Li₂⁵⁺ at a bond length of 3, lowest δu state: from a local energy fitted at a few configurations to a proof

An electron moves around two fixed nuclei on the z axis: A, of charge 3, at z = −1.5, and B, of charge 3, at z = 1.5. Its distances are a from A and b from B. E is the lowest level with angular momentum 2 about the z axis that is odd in z. In atomic units, without the constant Coulomb energy between A and B,
  H = −∇²/2 + V, with V = −3/a − 3/b.
A large variational calculation gives E ≈ −1.072951 (computed), and the continuum for this symmetry starts at 0. The task is to prove a lower bound without a basis set.

The configurations are |a − b| ≤ 3 ≤ a + b. Let c = (a² + b² − 9)/(2ab), the cosine of the angle between the directions to A and B. Also z = (a² − b²)/6. The lowest state is unique and has no nodes beyond those that its symmetry forces, so it is χ times a function of a and b that is symmetric in a and b, where χ = (x + iy)²z. As ∇²χ = 0, ∇²(χf) = χΔf, where Δf = ∇²f + 2∇χ·∇f/χ. Then
  |∇a|² = 1, |∇b|² = 1, ∇a·∇b = c, Δa = 3/(az) + 8/a, Δb = 8/b − 3/(bz).

The local energy of φ = χ exp(−S) is
  W = Hφ/φ = V + ΔS/2 − |∇S|²/2.
For any state ψ of this form, integration by parts gives ⟨ψ|H − W|ψ⟩ = ∫|∇ψ − ψ∇φ/φ|²/2 ≥ 0, so E ≥ inf W (Barta's inequality). Here S must be finite inside the region. It may have cusps, but no kink across a surface, which would add a delta function to W. It is easy to choose the coefficients that maximize the lowest W on a sample of configurations, but that proves nothing, since the optimum tends to push W down wherever it is not sampled. So minimize W numerically to find a counterexample, a simple configuration where W is lower, add it to the sample, and optimize again. The coefficients are rounded one at a time, optimizing the rest again. Rounding can lower W a little. The final bound is a round number just below inf W, and its gap to E comes from the printed numbers. Where W can diverge, the constraint is that its leading coefficient is not negative. Limits are for ε → 0⁺.

Take S = α(a + b) + β ln(5 + ab) + γ(a − b)⁴ + δ ln(a + b), for which
  ∂S/∂a = α + 4γ(a − b)³ + βb/(5 + ab) + δ/(a + b),
  ∂S/∂b = α − 4γ(a − b)³ + βa/(5 + ab) + δ/(a + b),
  ΔS = 3α/(az) + 12γ(a − b)³/(az) − 3α/(bz) + 12γ(a − b)³/(bz) + 8α/a + 32γ(a − b)³/a + 8α/b − 32γ(a − b)³/b + 24γ(a − b)² − 24γc(a − b)² − 3βa/(bz(5 + ab)) + 3βb/(az(5 + ab)) + 8βa/(b(5 + ab)) + 8βb/(a(5 + ab)) + 2βc/(5 + ab) − βa²/(5 + ab)² − βb²/(5 + ab)² − 2βabc/(5 + ab)² + 3δ/(az(a + b)) − 3δ/(bz(a + b)) + 8δ/(a(a + b)) + 8δ/(b(a + b)) − 2δ/(a + b)² − 2δc/(a + b)².
The last three terms of S were picked by scanning about 10 simple ones, with constants sized from the variational wave function. That scan already optimized S over all configurations, and proved E ≥ −1.113 with
  S = 0.741(a + b) − 0.19 ln(5 + ab) − 0.003(a − b)⁴ + 0.5 ln(a + b).
Here the coefficients are found again from a sample, and the known optimum's gap to E sets how finely to round, and when to stop.

Begin with a sample of typical configurations, drawn at random from the variational wave function and moved to the nearest points of a coarse grid:
  a = 4, b = 3 (on the side of B): W ≈ −1.75 + 2.226α + 0.4144β + 5.667γ + 0.284δ − (1.291α + 0.2658β + 0.1844δ)² − (0.01698β − 2.309γ)²
  a = 4.5, b = 2.5 (on the side of B): W ≈ −1.867 + 2.375α + 0.4951β + 0.7111γ + 0.3029δ − (1.333α + 0.2872β + 0.1905δ)² − (0.02901β − 15.08γ)²
  a = 2.4, b = 1.4 (on the side of B): W ≈ −3.393 + 3.819α + 0.7101β + 20.24γ + 0.9489δ − (0.8997α + 0.2045β + 0.2368δ)² − (0.06526β − 4.364γ)²
  a = 6.5, b = 4.5 (on the side of B): W ≈ −1.128 + 1.476α + 0.2178β + 0.2735γ + 0.1184δ − (1.384α + 0.2222β + 0.1258δ)² − (0.008536β − 9.355γ)²
  a = 3.5, b = 1.5 (on the side of B): W ≈ −2.857 + 3.467α + 0.8665β + 1.524γ + 0.6324δ − (1.234α + 0.3011β + 0.2469δ)² − (0.06732β − 22.08γ)²

Round 1. The best coefficients for the sample are about δ = −0.45, γ = 0.0059, β = 0.7 and α = 0.66, and the lowest W in it is then −1.081.
A counterexample is a = 3 + ε, b = ε (at B), where
  εW → 3α + 9β/5 − 324γ + δ − 3.
With these coefficients that is −2.1, so W → −∞. Add it to the sample.

Round 2. The best coefficients for the sample are about δ = −0.16, γ = −0.00098, β = 0.44 and α = 0.684, and the lowest W in it is then −1.091.
A counterexample is a = 2.95, b = 0.05 (between A and B, on the side of B), where
  W ≈ −61.02 + 61.02α + 33.65β − 5418γ + 20.34δ − (0.3984β − 138γ)².
With these coefficients that is −2.51. Add it to the sample.

Round 3. The best coefficients for the sample are about δ = −0.15, γ = −0.0013, β = 0.42 and α = 0.687, and the lowest W in it is then −1.092.
A counterexample is a = 2.8, b = 0.2 (between A and B, on the side of B), where
  W ≈ −16.071 + 16.071α + 6.9436β − 708.83γ + 5.3571δ − (0.33066β − 99.425γ)².
With these coefficients that is −2.068. Add it to the sample.

Round 4. The best coefficients for the sample are about δ = −0.11, γ = −0.0027, β = 0.39 and α = 0.691, and the lowest W in it is then −1.096.
A counterexample is a = 2.5, b = 0.5 (between A and B, on the side of B), where
  W ≈ −7.2 + 7.2α + 1.965β + 6.4γ + 2.4δ − (0.2263β − 45.25γ)².
With these coefficients that is −1.784. Add it to the sample.

Round 5. The best coefficients for the sample are about δ = 0.45, γ = 0.00011, β = 0.56 and α = 0.55, and the lowest W in it is then −1.107.
A counterexample is a = 4, b = 1 (on the axis, on the side of B), where
  W ≈ −3.75 + 4.55α + 1.5957β − 243γ + 0.83δ − (1.4142α + 0.39284β + 0.28284δ)².
With these coefficients that is −1.273. Add it to the sample.

Round 6. The best coefficients for the sample are about δ = 0.46, γ = −0.0011, β = 0.23 and α = 0.633, and the lowest W in it is then −1.107.
A counterexample is a = 2.7, b = 0.3 (between A and B, on the side of B), where
  W ≈ −11.111 + 11.111α + 4.1029β − 261.12γ + 3.7037δ − (0.29209β − 78.2γ)².
With these coefficients that is −1.167. Add it to the sample.

Round 7. The best coefficients for the sample are about δ = 0.46, γ = −0.00092, β = 0.34 and α = 0.603, and the lowest W in it is then −1.107.
A counterexample is a = 4.7, b = 2 (on the side of B), where
  W ≈ −2.138 + 2.708α + 0.6635β − 54.58γ + 0.3617δ − (1.382α + 0.3214β + 0.2062δ)² − (0.02827β − 23.74γ)².
With these coefficients that is −1.140. Add it to the sample.

Round 8. The best coefficients for the sample are about δ = 0.47, γ = −0.0017, β = 0.14 and α = 0.655, and the lowest W in it is then −1.108.
A counterexample is a = 2.6, b = 0.4 (between A and B, on the side of B), where
  W ≈ −8.654 + 8.654α + 2.742β − 76.7γ + 2.885δ − (0.2576β − 60.23γ)².
With these coefficients that is −1.135. Add it to the sample.

Round 9. The best coefficients for the sample are about δ = 0.47, γ = −0.0016, β = 0.25 and α = 0.626, and the lowest W in it is then −1.108.
A counterexample is a = 4.1, b = 1.8 (on the side of B), where
  W ≈ −2.3984 + 2.9911α + 0.73831β − 18.909γ + 0.45674δ − (1.3224α + 0.3151β + 0.22413δ)² − (0.046572β − 24.4γ)².
With these coefficients that is −1.123. Add it to the sample.

Round 10. The best coefficients for the sample are about δ = 0.48, γ = −0.0026, β = 0.052 and α = 0.68, and the lowest W in it is then −1.111.
No configuration is much lower now. With S = 0.68(a + b) + 0.052 ln(5 + ab) − 0.0026(a − b)⁴ + 0.48 ln(a + b), the inequality W ≥ −1.115, with its denominators cleared, was verified rigorously for all configurations by Bernstein subdivision. That proves E ≥ −1.115, which leaves a gap of 0.042 to the computed E. This bound is worse than the −1.113 that the scan had already proved. Without rounding, the lowest W in the sample could reach −1.109 (computed). So no coefficients can give more than about that, and the rest of the gap needs more terms.